Overlapping pair projectors on a graph of six sites and nine bonds

Each site has d states, and Pᵢⱼ projects two sites on the pair state (i,j) = Σₖ|kk⟩/√d. Enclose the lowest eigenvalue E₀ of
  (a) H = −4P₁₂ − 2P₁₃ − 3P₁₄ − 3P₂₄ − 4P₂₅ − 3P₃₄ − 2P₃₅ − 4P₄₅ − 3P₅₆, with d = 3
  (b) H = −P₁₂ − P₁₃ − 4P₁₄ − 3P₂₄ − 4P₂₅ − 3P₃₄ − 4P₃₅ − 3P₄₅ − 4P₅₆, with d = 4
  (c) H = −P₁₂ − P₁₃ − P₁₄ − P₂₄ − P₂₅ − P₃₄ − P₃₅ − P₄₅ − P₅₆, with d = 5

Bounds, including intermediate ones, are rounded outwards (lower ones down, upper ones up). Percentages come from the rounded numbers as printed.

(a) Giving each term its own lowest eigenvalue, E₀ ≥ −28. Two projectors that share a site obey PP′P = P/d², so their ranges overlap by 1/d. Divide each bond's coupling into weights w for its two ends. Around one site, Σ wP is then at most the top eigenvalue of the Gram matrix with diagonal w and other entries √(ww′)/d. That matrix is diagonal plus rank one, so a number λ, no less than any w, is at least that eigenvalue if Σ w/(dλ − (d − 1)w) ≤ 1. Split −H into the left sides of
  (5/2)P₁₂ + 2P₁₃ + (3/2)P₁₄ ≤ 3.43, as 2.5/5.29 + 2/6.29 + 1.5/7.29 ≤ 0.9964
  (3/2)P₁₂ + P₂₄ + (3/2)P₂₅ ≤ 2.27, as 1.5/3.81 + 1/4.81 + 1.5/3.81 ≤ 0.9954
  (3/2)P₁₄ + 2P₂₄ + 3P₃₄ + 2P₄₅ ≤ 4.4, as 1.5/10.2 + 2/9.2 + 3/7.2 + 2/9.2 ≤ 0.9986
  (5/2)P₂₅ + 2P₃₅ + 2P₄₅ + 3P₅₆ ≤ 4.83, as 2.5/9.49 + 2/10.49 + 2/10.49 + 3/8.49 ≤ 0.9982
So E₀ ≥ −14.93.

For an upper bound, take 2a + b + c with a = (1,2)(3,4)(5,6), b = (1,3)(2,4)(5,6), c = (1,2)(3,6)(4,5). Two such products, drawn together, form loops, and overlap by d^(loops − pairs). Pᵢⱼ multiplies that by 1 if i and j are an odd number of steps apart on a loop, by 1/d if an even number, and by 1/d² if on different loops. So
  ⟨a|H|a⟩ = −(10 + 18/9) = −12
  ⟨a|b⟩ = 1/3, ⟨a|H|b⟩ = −(1/3)(15 + 3/3 + 10/9) = −154/27
  ⟨a|c⟩ = 1/3, ⟨a|H|c⟩ = −(1/3)(14 + 2/3 + 12/9) = −16/3
  ⟨b|H|b⟩ = −(8 + 20/9) = −92/9
  ⟨b|c⟩ = 1/9, ⟨b|H|c⟩ = −(1/9)(19 + 9/3) = −22/9
  ⟨c|H|c⟩ = −(8 + 20/9) = −92/9
and ⟨H⟩ = [4·(−12) + 4·(−154/27) + 4·(−16/3) − 92/9 + 2·(−22/9) − 92/9]/[4 + 4·(1/3) + 4·(1/3) + 1 + 2·(1/9) + 1] = −793/60 ≤ −13.2166.

Hence −14.93 ≤ E₀ ≤ −13.2166, a gap of 17% of the trial energy's depth below the spectrum's mean (at −28/9). Numerically (uncertified) E₀ ≈ −14.2764, so the upper bound has 62% of the slack.

(b) Term by term, E₀ ≥ −27. Split −H into the left sides of
  P₁₂ + P₁₃ + P₁₄ ≤ 1.5, as 1/3 + 1/3 + 1/3 = 1
  3P₁₄ + 3P₂₄ + 3P₃₄ + (3/2)P₄₅ ≤ 4.76, as 3/10.04 + 3/10.04 + 3/10.04 + 1.5/14.54 ≤ 0.9996
  4P₂₅ + 4P₃₅ + (3/2)P₄₅ + 4P₅₆ ≤ 6.24, as 4/12.96 + 4/12.96 + 1.5/20.46 + 4/12.96 ≤ 0.9993
So E₀ ≥ −25/2 = −12.5.

For an upper bound, take a + b + c with a = (1,2)(3,4)(5,6), b = (1,3)(2,4)(5,6), c = (1,4)(2,3)(5,6). So
  ⟨a|H|a⟩ = −(8 + 19/16) = −147/16
  ⟨a|b⟩ = 1/4, ⟨a|H|b⟩ = −(1/4)(12 + 4/4 + 11/16) = −219/64
  ⟨a|c⟩ = 1/4, ⟨a|H|c⟩ = −(1/4)(12 + 4/4 + 11/16) = −219/64
  ⟨b|H|b⟩ = −(8 + 19/16) = −147/16
  ⟨b|c⟩ = 1/4, ⟨b|H|c⟩ = −(1/4)(12 + 4/4 + 11/16) = −219/64
  ⟨c|H|c⟩ = −(8 + 19/16) = −147/16
and ⟨H⟩ = [−147/16 + 2·(−219/64) + 2·(−219/64) − 147/16 + 2·(−219/64) − 147/16]/[1 + 2·(1/4) + 2·(1/4) + 1 + 2·(1/4) + 1] = −171/16 = −10.6875.

Hence −12.5 ≤ E₀ ≤ −10.6875, a gap of 20% of the trial energy's depth below the spectrum's mean (at −27/16). Numerically E₀ ≈ −12.0460, so the upper bound has 75% of the slack.

(c) Term by term, E₀ ≥ −9. Split −H into the left sides of
  (1/2)P₁₂ + (1/2)P₁₃ + (1/2)P₁₄ ≤ 0.7, as 0.5/1.5 + 0.5/1.5 + 0.5/1.5 = 1
  (1/2)P₁₂ + (1/2)P₂₄ + (1/2)P₂₅ ≤ 0.7, as 0.5/1.5 + 0.5/1.5 + 0.5/1.5 = 1
  (1/2)P₁₃ + (1/2)P₃₄ + (1/2)P₃₅ ≤ 0.7, as 0.5/1.5 + 0.5/1.5 + 0.5/1.5 = 1
  (1/2)P₁₄ + (1/2)P₂₄ + (1/2)P₃₄ + (1/2)P₄₅ ≤ 0.8, as 0.5/2 + 0.5/2 + 0.5/2 + 0.5/2 = 1
  (1/2)P₂₅ + (1/2)P₃₅ + (1/2)P₄₅ + P₅₆ ≤ 1.14, as 0.5/3.7 + 0.5/3.7 + 0.5/3.7 + 1/1.7 ≤ 0.9937
So E₀ ≥ −4.04.

For an upper bound, take a + b with a = (1,2)(3,4)(5,6), b = (1,3)(2,4)(5,6). So
  ⟨a|H|a⟩ = −(3 + 6/25) = −81/25
  ⟨a|b⟩ = 1/5, ⟨a|H|b⟩ = −(1/5)(5 + 1/5 + 3/25) = −133/125
  ⟨b|H|b⟩ = −(3 + 6/25) = −81/25
and ⟨H⟩ = [−81/25 + 2·(−133/125) − 81/25]/[1 + 2·(1/5) + 1] = −269/75 ≤ −3.5866.

Hence −4.04 ≤ E₀ ≤ −3.5866, a gap of 14% of the trial energy's depth below the spectrum's mean (at −9/25).